Which of these lower bounds are real? 8 electrons in 6 orbitals of methyl hydroperoxide with its O2–O3 bond stretched to 3.55 Å

Methyl hydroperoxide (CH₄O₂, SMILES COO, with its heavy atoms numbered from the left), with its O2–O3 bond stretched from 1.43 to 3.55 Å. Bond lengths in Å: O3–H7 0.97. We keep 8 electrons in 6 atom-centred combinations of RHF/def2-SVP orbitals, and freeze the other 18. They are 1 = sp(O3→H7), 2 = s(H7), 3 = sp(O3), 4 = pz(O3), 5 = p(O2→O3), 6 = p(O3→O2).
H = Σ h_pq E_pq + ½ Σ (pq|rs) (E_pq E_rs − δ_qr E_ps), where E_pq = a†_p↑ a_q↑ + a†_p↓ a_q↓. It is defined by these rounded integrals, in millihartree, with h_pq = h_qp and (pq|rs) = (qp|rs) = (rs|pq). Any others are small, and are set to zero.
h11 = −5320, h22 = −3128, h33 = −5077, h44 = −4740, h55 = −1595, h66 = −4587, h12 = −413, h13 = −300, h16 = −13, h23 = −232, h25 = 1, h26 = −6, h35 = −2, h36 = −20
(11|11) = 1072, (11|22) = 552, (11|33) = 700, (11|44) = 788, (11|55) = 149, (11|66) = 753, (22|22) = 762, (22|33) = 373, (22|44) = 430, (22|55) = 136, (22|66) = 415, (33|33) = 873, (33|44) = 733, (33|55) = 154, (33|66) = 707, (44|44) = 782, (44|55) = 150, (44|66) = 678, (55|55) = 748, (55|66) = 163, (66|66) = 725
(12|12) = 21, (13|13) = 43, (14|14) = 80, (16|16) = 74, (23|23) = 16, (24|24) = 8, (26|26) = 7, (34|34) = 118, (36|36) = 114, (46|46) = 37
(11|12) = 7, (11|13) = 66, (11|16) = 2, (11|25) = −2, (11|36) = −2, (11|56) = −4, (22|12) = 45, (22|13) = 32, (22|23) = −60, (22|25) = −3, (22|26) = −3, (22|36) = −2, (22|56) = 3, (33|12) = −30, (33|13) = −44, (33|16) = −3, (33|23) = 53, (33|36) = −2, (33|56) = −5, (44|12) = −10, (44|13) = 31, (44|23) = 21, (44|56) = −4, (55|15) = 2, (55|16) = 5, (55|23) = 3, (55|25) = −2, (55|26) = 5, (55|35) = −2, (55|36) = 13, (55|56) = −12, (66|12) = −10, (66|13) = 28, (66|16) = 4, (66|23) = 21, (66|36) = 5, (66|56) = −4
(12|13) = 8, (12|23) = −8, (13|23) = −16, (13|36) = −3, (14|24) = 5, (14|34) = 54, (16|26) = 5, (16|36) = 51, (24|34) = 10, (26|36) = 10, (34|46) = 2, (35|36) = −2

Several shortcuts offer a lower bound on the lowest singlet level without proving a gap. The aim is to refute each with a trial state, or else to prove it properly. The exact low levels and their states were computed first, by diagonalization. No proof relies on them, but they were used to pose the problem, and help to choose where to start, which bounds to try or keep and when to stop. A ket such as |2u2dud⟩ is the normalized, spin-adapted configuration with those occupations n1, n2, …, where u and d are single electrons that raise and lower the running spin by ½ (Condon–Shortley phases, creators in orbital order). Numbers are shown rounded, so 0.00 need not be exactly zero, and bounds are rounded outwards. Any number whose inputs aren't all shown comes from unrounded values, and a list of the lowest or largest may stop within a tie.

Setting up
E₁ ≤ E₂ ≤ … are the levels of H on the 105 singlet configurations of 8 electrons.
Measure energies from ⟨2u2dud|H|2u2dud⟩ = −20232. The mean field of |2u2dud⟩, F_pq = h_pq + Σ_r n_r [(pq|rr) − ½(pr|rq)], has F11 = −736.5, F22 = 39.5, F33 = −1004, F44 = −269.5, F55 = −166, F66 = −258.5, F12 = −452.5, F13 = −235.5, F23 = −182, F36 = −13.5 and F56 = −25, with the rest at most 7 in size.
The lowest diagonal energies:
  |2u2dud⟩ at 0
  ⟨202ud2|H|202ud2⟩ = F66 − F22 + ½(22|22) + ½(66|66) − (22|66) − 1.5(24|24) + ½(26|26) = −258.5 − 39.5 + ½·762 + ½·725 − 415 − 1.5·8 + ½·7 = 22 (s(H7) → p(O3→O2))
  ⟨2022ud|H|2022ud⟩ = F44 − F22 + ½(22|22) + ½(44|44) − (22|44) − (24|24) = −269.5 − 39.5 + ½·762 + ½·782 − 430 − 8 = 25 (s(H7) → pz(O3))
  ⟨2u2udd|H|2u2udd⟩ = −2(24|24) + (26|26) + (46|46) = −2·8 + 7 + 37 = 28
  |2u22d0⟩ at 71, |2u20d2⟩ at 93

A trial state for E₁
Let ψ be the normalized lowest state in a trial space of selected configurations, with the mean μ (an upper bound), the residual r = (H − μ)ψ and the variance σ² = |r|². Select |2u2dud⟩, |u22dud⟩, |22udud⟩ and |2u2d20⟩. Their matrix's lower triangle:
  |2u2dud⟩: 0
  |u22dud⟩: 437.5, 723.5
  |22udud⟩: 227, 280.5, 1224.5
  |2u2d20⟩: −41, 0, 0, 666
Then μ = −213.08 and σ² = 3190. Here ψ = 0.91|2u2dud⟩ − 0.41|u22dud⟩ − 0.06|22udud⟩ + 0.04|2u2d20⟩. The trial space holds the lowest configuration and the three that couple to it most. It was picked from eight simple trial spaces, favouring those for which the exact level shows that shortcuts fail. If the first level is E and the second is at least β > μ, then ⟨(H − E)(H − β)⟩ ≥ 0 gives Temple's bound E ≥ μ − σ²/(β − μ), whose last term is the loss.

The shortcuts (none of them proved, with Δ = H_ff − μ)
  (a) Temple's formula with the second Ritz value: β = 663 gives −213.1 − 3190/876 = −216.7
  (b) Temple's formula with the second diagonal energy: β = 22 gives −213.1 − 3190/235 = −226.7
  (c) Weinstein's μ − σ, as some level lies within σ of μ: −213.1 − √3190 = −269.6
  (d) Second order, μ − Σ r²/Δ, as if it overshot: −213.1 − (26²/241 + 27²/694 + 31²/1894 + …) = −218.2
  (e) The line through the lowest configuration's and ψ's variance and mean, at zero variance: −213.1·246000/(246000 − 3190) = −215.9

What could they have missed?
A configuration with coupling r that lies Δ higher should lower a state by the gain √(Δ²/4 + r²) − Δ/2. The gains for ψ add up to 5.1, as if its residual lay 3190/5.1 = 630 above μ, so any β much above 420 is suspect. But the residual can't warn of a state that ψ barely couples to. Each low configuration, less the gains from those above it:
  |2u2dud⟩: 0 − 267 = −267, with 0.91 in ψ
  |202ud2⟩: 22 − 707 = −685, with r = 0.64
  |2022ud⟩: 25 − 722 = −697, with r = 0
  |2u2udd⟩: 28 − 258 = −230, with r = 26
In fact the exact state has under 5% of its weight on ψ, and a large part on |2022ud⟩, so give that configuration a trial state of its own.

A trial state for E₁
Select |2022ud⟩. Then μ = 25.0 and σ² = 518000. Each addition cancels its share of σ², but brings new residuals.
Candidates to add:
  |2ud2ud⟩: r = −192, Δ = 438.5, gain 72, share 7%
  |ud22ud⟩ (sp(O3→H7) → s(H7)): r = −689, Δ = 104.5, gain 639, share 92%
Add |ud22ud⟩, the best one of these for μ. Then μ = −614.16 and σ² = 201000. Instead, |2ud2ud⟩ gives μ = −47.4, σ² = 362000.

Hence E₁ ≤ −614.1, which is below −269.6. So (a), (b), (c), (d) and (e) are false.

A lower bound on E₄
Onsager's argument, a short sum of squares and the bootstrap with a penalty were tried first, without success. Bounds on E₂, E₃, E₄ and E₅ were sought with six model spaces from a greedy search, and the one below was picked for a wide gap, favouring fewer states to follow. Gershgorin's theorem, with positive weights w, comes from a square (w_g c_f ± w_f c_g)² in the amplitudes of each two coupled configurations. Outside a chosen model space, it puts H above the diagonal matrix G_f = H_ff − R_f/w_f, with R_f = Σ |H_fg| w_g over the others outside. If the model space has m configurations, then by min-max level m + 1 is at least the lowest row G_f.
Take |2022ud⟩, |ud2ud2⟩ and |udu2d2⟩ as the model space. Equal weights give:
  |2u2dud⟩: 0 − (437.5 to |u22dud⟩ + 227 to |22udud⟩ + 41 to |2u2d20⟩ + 109.7 to 16 others) = −815
  |202ud2⟩: 22 − (192 to |2udud2⟩ + 36 to |202u2d⟩ + 21 to |022ud2⟩ + 64 to 10 others) = −291
  |ud2202⟩: 553 − (707 to |202202⟩ + 653.4 to |022202⟩ + 217 to |2ud202⟩ + 277.5 to 8 others) = −1302
  |ud2220⟩: 853 − (671.8 to |202220⟩ + 618 to |022220⟩ + 222 to |2ud220⟩ + 530.6 to 15 others) = −1189
The other 98 rows are at least −1172. So E₄ ≥ −1302. No weights can lift every row above a configuration's second-order energy, the lowest root of t = H_ff − Σ H_fg²/(H_gg − t), since each neighbour g needs w_g ≥ |H_fg| w_f/(H_gg − t). The lowest root, for |ud22ud⟩, is t = 129.5 − 636²/(922 − t) − 219.5²/(463.5 − t) − 204²/(1111 − t) − … = −305. The true limit for weights is −507 (computed), the lowest level outside the model space if every coupling is made negative. To reach a target t, start at w = 1 and keep raising each weight to the first whole number above R_f/(H_ff − t).
Take the target t = −515, which bisection finds to be the highest multiple of 5 that weights of up to 200 reach. 20 rows fall short, the worst needing 1039/586 = 1.8 for |2u22d0⟩, 1301/644.5 = 2.0 for |ud22ud⟩ and 1855/1068 = 1.7 for |ud2202⟩. The weights settle at 102 for |ud22ud⟩; 80 for |u022d2⟩; 74 for |0u22d2⟩; 60 for |0222ud⟩; 56 for |2u22d0⟩; 55 for |uud2d2⟩; 54 for |2ud2ud⟩; 2 to 47 for 72 more; 1 elsewhere. For example:
  |ud22ud⟩: 129.5 − (636·60 to |0222ud⟩ + 219.5·54 to |2ud2ud⟩ + 15663 to 18 others)/102 = −514
  |u022d2⟩: 191 − (507·74 to |0u22d2⟩ + 265·32 to |20u2d2⟩ + 10335 to 14 others)/80 = −513
So E₄ ≥ −515.

Trial states for E₁
The eigenvalues θ₁ ≤ θ₂ ≤ … of H in a trial space of selected configurations (Ritz values) bound the levels from above. Their unit vectors φ_k, with the largest coefficient positive, have residuals r_k = (H − θ_k)φ_k outside that space. Select |2022ud⟩, |ud2ud2⟩, |udu2d2⟩ and |ud22ud⟩, and follow three states. Their matrix's lower triangle:
  |2022ud⟩: 25
  |ud2ud2⟩: 0, 144
  |udu2d2⟩: 0, 0, 535.5
  |ud22ud⟩: −689.429, 0, 10, 129.5
Then θ = (−614.196, 144.0, 535.3) and |r|² = (201000, 977000, 944000). Here φ₁ = 0.73|2022ud⟩ + 0.68|ud22ud⟩ − 0.01|udu2d2⟩; φ₂ = 1.00|ud2ud2⟩; φ₃ = 1.00|udu2d2⟩ + 0.03|2022ud⟩ − 0.02|ud22ud⟩. Lehmann's bound is Temple's for m states at once. If level m + 1 is at least β > θ_m, then levels 1 to m are at least the eigenvalues, in order, of the matrix L_kl = θ_k δ_kl − r_k·r_l/√((β − θ_k)(β − θ_l)). With β = −515, which isn't above θ₃, there's no bound yet.
Large residuals:
  |2udud2⟩: H_ff = 470, r₁ = 0, r₂ = 221, r₃ = 0
  |202ud2⟩: H_ff = 22, r₁ = 0, r₂ = −689, r₃ = 0
  |20u2d2⟩: H_ff = 422, r₁ = 11, r₂ = 0, r₃ = −0.999·676 + 0.026·10 = −675
  |0222ud⟩: H_ff = 922, r₁ = −0.68·636 + 0.73·21 = −417, r₂ = 0, r₃ = 13
  |022ud2⟩: H_ff = 954, r₁ = 0, r₂ = −636, r₃ = 0
  |02u2d2⟩: H_ff = 1337, r₁ = 3.7, r₂ = 0, r₃ = −0.9995·622 = −622
Add all but |2udud2⟩ and |022ud2⟩, the best four of these for θ₃. Then θ = (−730.3, −609.1, −309.5) and |r|² = (11100, 196000, 98300).
The largest |r| are 414 on |022ud2⟩, 227 on |u022d2⟩ and 194 on |0u22d2⟩. Add all above 100, which takes the trial space from eight to 12 configurations. Then θ = (−730.4, −723.5, −553.7) and |r|² = (11100, 6290, 7740). With β = −515, L11 = −730.35 − 11100/215 = −782, L22 = −723.5 − 6290/208.5 = −754, L33 = −553.7 − 7740/38.7 = −754, L12 = 0, L13 = −182/√(215·38.7) = −2.0 and L23 = 0. Its eigenvalues give E₁ ≥ −783, E₂ ≥ −754 and E₃ ≥ −754. From here, aim for a window of at most 20 on E₁.
The largest |r| are 54 on |u2d2ud⟩, 47 on |2u02d2⟩ and 46 on |uud2d2⟩. This step's goal is to bring the window on E₁ below 18.4. Of the cuts on |r| that were tried (50, 30 and 20), take the highest that meets the goal. Add all above 30, and then any whose new residuals are above it, which takes the trial space from 12 to 23 configurations. Then θ = (−737.8, −726.2, −557.3) and |r|² = (2430, 1970, 1920). With β = −515, L11 = −737.78 − 2426/222.8 = −748.67, L22 = −726.2 − 1970/211 = −735.54, L33 = −557.3 − 1920/42.3 = −603, L12 = 0, L13 = −99.0/√(222.8·42.3) = −1.0 and L23 = 0. Its eigenvalues give E₁ ≥ −748.7, E₂ ≥ −735.6 and E₃ ≥ −603.

Result
So E₁ lies in [−748.7, −737.7], a window of 11.
  (a) −216.73: false, by at least 520
  (b) −226.7: false, by at least 511
  (c) −269.6: false, by at least 468
  (d) −218.2: false, by at least 519
  (e) −215.9: false, by at least 521
Diagonalization gives E₁ = −740.96 and E₂ = −729 (computed).
The bootstrap bounds an operator from below by writing it, at fixed electron number and spin, as a constant plus spin-summed squares |O|² = O†O of combinations of aa, a†a† or a†a (the P, Q and G conditions). Its certificates are checked exactly but not printed. The bootstrap of H itself was also solved along the way, and gives the unused bound E₁ ≥ −743.3, which is tighter than the −748.7 used above.